Seven quantum particles joined as a network of 10 bonds: bounds from springs

Seven distinguishable particles of mass 1 move in the one-dimensional continuum at zero total momentum. They are bonded along 15, 16, 23, 27, 37, 45, 47, 56, 57, 67, and H = Σpᵢ²/2mᵢ + Σ_bonds v(r), with ħ = 1. Bound the ground-state energy E for v = ln r and v = r.

Bounds are rounded outwards (lower ones down, upper ones up), and the constants in their formulas in the safe direction. Percentages come from the printed numbers.

If the kinetic energy is at least Σap², with each p conjugate to its bond, then E is at least the sum of the lowest levels e(a) of ap² + v. The naive split divides each particle's 1/2m equally among its bonds. Any springs kr²/2 on the bonds give a split that wastes nothing: if their ground state has ⟨r²⟩ = (1/2)D on a bond, then a = kD²/2 and p = Σₗ⟨rₗ·r⟩pₗ/⟨r²⟩ (optimized Hall–Post). In the tables D, a and e are rounded down in turn, and sums count each bond of a row. For k = 1 the normal modes' z = ω² solve (z − 3)(z⁵ − 17z⁴ + 106z³ − 296z² + 359z − 147) = 0, and are 0.830, 1.74, 3, 3.36, 4.92, 6.14, so Σω = ΣD ≈ 10.49.
bonds | naive a | D | a
15 | 1/4 + 1/8 = 3/8 | 1.075085 | 0.577903
16 | 1/4 + 1/6 = 5/12 | 1.098087 | 0.602897
23 | 1/4 + 1/4 = 1/2 | 1.154700 | 0.666666
27, 37 | 1/4 + 1/10 = 7/20 | 1.076039 | 0.578929
45 | 1/4 + 1/8 = 3/8 | 1.076965 | 0.579926
47 | 1/4 + 1/10 = 7/20 | 1.056916 | 0.558535
56 | 1/8 + 1/6 = 7/24 | 0.964624 | 0.465249
57 | 1/8 + 1/10 = 9/40 | 0.917813 | 0.421190
67 | 1/6 + 1/10 = 4/15 | 0.997510 | 0.497513

For v = ln r, scaling gives e(a) ≥ −0.529838 + (ln a)/2. The best springs obey k ∝ 1/D, solved by iteration (0.06 s) and rounded.
bond | naive e | e at k = 1 | tuned k | D | a | e
15 | −1.0203 | −0.80402 | 0.81 | 1.18206 | 0.56589 | −0.81452
16 | −0.9676 | −0.78285 | 0.79 | 1.21369 | 0.58185 | −0.80061
23 | −0.8765 | −0.73258 | 0.71 | 1.34534 | 0.64252 | −0.75102
27 (×2) | −1.0548 | −0.80313 | 0.79 | 1.21586 | 0.58393 | −0.79883
45 | −1.0203 | −0.80227 | 0.82 | 1.17188 | 0.56305 | −0.81704
47 | −1.0548 | −0.82106 | 0.83 | 1.15006 | 0.54889 | −0.82977
56 | −1.1460 | −0.91243 | 0.94 | 1.01616 | 0.48531 | −0.89133
57 | −1.2757 | −0.96218 | 1 | 0.95672 | 0.45765 | −0.92067
67 | −1.1908 | −0.87891 | 0.91 | 1.05004 | 0.50167 | −0.87475
Summing over bonds gives E ≥ −10.6616 (naive), −8.30256 (k = 1) and −8.29737 (tuned k). Parabolas α + 4.36 kr²/2 that touch v lie above it, so envelope theory gives Σα + (1/2)Σω ≤ −11.4616 + 4.7878 × √4.36, and E ≤ −1.4643. A Gaussian with variances sD has ⟨H⟩ ≤ 1.1970/s + 5 ln s − 5.6680, so E ≤ −7.8160 at s = 0.239. Write it as exp(−ρ²/4s). Any function of this hyperradius ρ sees at most −0.79800∇² + 10 ln ρ − 13.747 in 6 dimensions, the operator that reproduces those terms, so E ≤ −7.9444.
Thus −8.29737 ≤ E ≤ −7.9444. Relative to ⟨T⟩ = 5, the three splits fall short by 54%, 7.2% and 7.1%, and the envelope misses by 130%. Tuning the springs closes 1% of the gap left at k = 1.

For v = r, scaling gives e(a) ≥ 1.01879 a^(1/3). The best springs obey k ∝ 1/√D, solved by iteration (0.05 s) and rounded.
bond | naive e | e at k = 1 | tuned k | D | a | e
15 | 0.7346 | 0.84859 | 0.91 | 1.121895 | 0.572685 | 0.84603
16 | 0.7609 | 0.86066 | 0.9 | 1.148530 | 0.593604 | 0.85621
23 | 0.8086 | 0.88999 | 0.87 | 1.228590 | 0.656603 | 0.88549
27 (×2) | 0.7179 | 0.84910 | 0.91 | 1.130369 | 0.581369 | 0.85029
45 | 0.7346 | 0.84958 | 0.91 | 1.120386 | 0.571145 | 0.84527
47 | 0.7179 | 0.83901 | 0.92 | 1.098021 | 0.554599 | 0.83703
56 | 0.6756 | 0.78942 | 0.97 | 0.988342 | 0.473757 | 0.79421
57 | 0.6196 | 0.76367 | 1 | 0.935473 | 0.437554 | 0.77344
67 | 0.6557 | 0.80727 | 0.96 | 1.020483 | 0.499865 | 0.80854
Summing over bonds gives E ≥ 7.1433 (naive), 8.34639 (k = 1) and 8.34680 (tuned k). Parabolas α + 1.66 kr²/2 that touch v lie above it, so envelope theory gives Σα + (1/2)Σω ≤ 3.2578 + 5.0422 × √1.66, and E ≤ 9.7543. A Gaussian with variances sD has ⟨H⟩ ≤ 1.2606/s + 8.3328 √s, so E ≤ 8.3912 at s = 0.451. Functions of its hyperradius see at most −0.84040∇² + 3.5460 ρ in 6 dimensions, so E ≤ 8.3773.
Thus 8.34680 ≤ E ≤ 8.3773. Relative to the best upper bound, the three splits fall short by 15%, 0.37% and 0.36%, and the envelope misses by 16%. Tuning the springs closes 1% of the gap left at k = 1.